Positive kernels for the spin-1 chain with XX couplings 1/r², a transverse field and single-ion anisotropy

Each site n ∈ ℤ has a spin Sₙ of length 1 (ħ = 1), and

H = Σₙ Σᵣ J(r) (SˣₙSˣₙ₊ᵣ + SʸₙSʸₙ₊ᵣ) + Σₙ [−1.5 Sᶻₙ + (Sᶻₙ)²],

with J(r) = 1/r² for every r ≥ 1. Bound the ground-state energy per site, e, with no cut-off on the range.

Bounds are rounded outwards (lower ones down, upper ones up), and each term of a lower bound is rounded down. Gaps and percentages come from the printed numbers.

For a block of ℓ adjacent spins with total spin T, let Q(ℓ) = (Tˣ)² + (Tʸ)² ≥ 0. Summed over positions, it holds each pair at distance r < ℓ with weight 2(ℓ − r), and each [(Sˣₙ)² + (Sʸₙ)²] with weight ℓ. Since J = 1, 1/4, 1/9, 1/16, 1/25, 1/36, … is convex, the numbers a(ℓ) = [J(ℓ − 1) − 2J(ℓ) + J(ℓ + 1)]/2 are positive: a(4) = 47/3600, a(5) = 37/7200, a(6) ≈ 0.00243, a(7) ≈ 0.00129, …. Per site, the sum of a(ℓ)Q(ℓ) over ℓ ≥ 4 is ½G(0) [(Sˣₙ)² + (Sʸₙ)²] + Σᵣ G(r) [SˣₙSˣₙ₊ᵣ + SʸₙSʸₙ₊ᵣ], where G equals J for r ≥ 3 and continues inwards along a straight line, G(2) = 23/144, G(1) = 5/24 and G(0) = 37/144. G is called a positive kernel because this operator is nonnegative.

Taking that operator out of H leaves J − G = 19/24 at r = 1 and 13/144 at r = 2, the short-range terms, and the self-energy −(37/288) [(Sˣₙ)² + (Sʸₙ)²]. This is the sum of the translates of

K = (19/48) (Sˣ₁Sˣ₂ + Sʸ₁Sʸ₂ + Sˣ₂Sˣ₃ + Sʸ₂Sʸ₃) + (13/144) (Sˣ₁Sˣ₃ + Sʸ₁Sʸ₃) − (1/2) (Sᶻ₁ + Sᶻ₂ + Sᶻ₃) + (1/3) [(Sᶻ₁)² + (Sᶻ₂)² + (Sᶻ₃)²] − (37/864) [(Sˣ₁)² + (Sʸ₁)² + (Sˣ₂)² + (Sʸ₂)² + (Sˣ₃)² + (Sʸ₃)²],

and so at least K's lowest level per site. The lowest sectors of K begin at −0.762 for total Sᶻ = 0 (7 states), −1.04403 for 1 (6), −1.021 for 2 (3) and −181/288 ≈ −0.628 for 3 (1). So e ≥ −1.0441.

A matrix-product state of bond dimension 24, with blocks of over 49 spins bounded piecewise by Cauchy–Schwarz, gives e ≤ −0.888. It has ⟨Q(4)⟩ = 2.47, ⟨Q(5)⟩ = 3.43, ⟨Q(6)⟩ = 3.55, ⟨Q(7)⟩ = 4.44 and ⟨Q(12)⟩ = 6.72. Its Σ a(ℓ)⟨Q(ℓ)⟩ over 4 ≤ ℓ ≤ 49 is 0.079, which is 51% of the gap from −0.888 down to −1.0441.

Using only blocks with ℓ ≥ 6 gives G(0), …, G(4) ≈ 0.1011, 0.0889, 0.0767, 0.0644, 0.0522, so J − G ≈ 0.9111, 0.1733, 0.0467, 0.0103. Sharing each remaining term unevenly among its copies on five spins gives

K = 0.17 (Sˣ₁Sˣ₂ + Sʸ₁Sʸ₂) + 0.28555 (Sˣ₂Sˣ₃ + Sʸ₂Sʸ₃) + 0.28555 (Sˣ₃Sˣ₄ + Sʸ₃Sʸ₄) + 0.17 (Sˣ₄Sˣ₅ + Sʸ₄Sʸ₅) + 0.07 (Sˣ₁Sˣ₃ + Sʸ₁Sʸ₃) + 0.0333 (Sˣ₂Sˣ₄ + Sʸ₂Sʸ₄) + 0.07 (Sˣ₃Sˣ₅ + Sʸ₃Sʸ₅) + 0.02335 (Sˣ₁Sˣ₄ + Sʸ₁Sʸ₄) + 0.02335 (Sˣ₂Sˣ₅ + Sʸ₂Sʸ₅) + 0.0103 (Sˣ₁Sˣ₅ + Sʸ₁Sʸ₅) − 0.07 Sᶻ₁ − 0.49 Sᶻ₂ − 0.38 Sᶻ₃ − 0.49 Sᶻ₄ − 0.07 Sᶻ₅ + 0.11 (Sᶻ₁)² + 0.28 (Sᶻ₂)² + 0.22 (Sᶻ₃)² + 0.28 (Sᶻ₄)² + 0.11 (Sᶻ₅)² + 0.08 [(Sˣ₁)² + (Sʸ₁)²] − 0.09 [(Sˣ₂)² + (Sʸ₂)²] − 0.0306 [(Sˣ₃)² + (Sʸ₃)²] − 0.09 [(Sˣ₄)² + (Sʸ₄)²] + 0.08 [(Sˣ₅)² + (Sʸ₅)²].

The lowest sectors of K begin at −0.896 for total Sᶻ = 1, −0.94305 for 2, −0.936 for 3 and −0.828 for 4. So e ≥ −0.9431 − 0.0003 (rounding of the couplings) = −0.9434.

Below, couplings that fit in a cluster are bounded by minimizing over density matrices with equal left and right marginals. The longer ones are each set to their least value, about −1.414 J(r), or absorbed in a kernel that equals J at those distances. It is the straight line, or an optimized one that may hold any squares of weighted sums of 25 adjacent spins. A gap is the distance to −0.888 as a fraction of that bound's depth below the infinite-temperature energy of 2/3.

spins | ΣJ beyond the cluster | bond by bond | gap | straight line | gap | optimized | gap | its time
3 | 0.39 | −1.442 | 36% | −1.015 | 8.2% | −0.991 | 6.6% | 0.1 s
4 | 0.28 | −1.371 | 31% | −0.980 | 5.9% | −0.967 | 5.1% | 0.1 s
5 | 0.22 | −1.206 | 20% | −0.941 | 3.4% | −0.930 | 2.7% | 0.5 s

Altogether −0.930 ≤ e ≤ −0.888. The lower bound comes from the table's optimized entry for five spins, by a separate certificate that is not printed. On five spins the optimized kernel leaves a gap of 0.042, 7.6 times smaller than the 0.318 from bounding far bonds one by one. The kernels there, and the uncertified means of SˣₙSˣₙ₊ᵣ + SʸₙSʸₙ₊ᵣ, are:

r | J | straight-line G | optimized G | mean with the optimized G | in the trial state
0 | – | 0.101 | 0.067 | – | –
1 | 1.0 | 0.089 | 0.051 | −0.848 | −0.811
2 | 0.25 | 0.077 | 0.041 | 0.672 | 0.599
3 | 0.11 | 0.064 | 0.037 | −0.651 | −0.511
4 | 0.063 | 0.052 | 0.038 | 0.730 | 0.453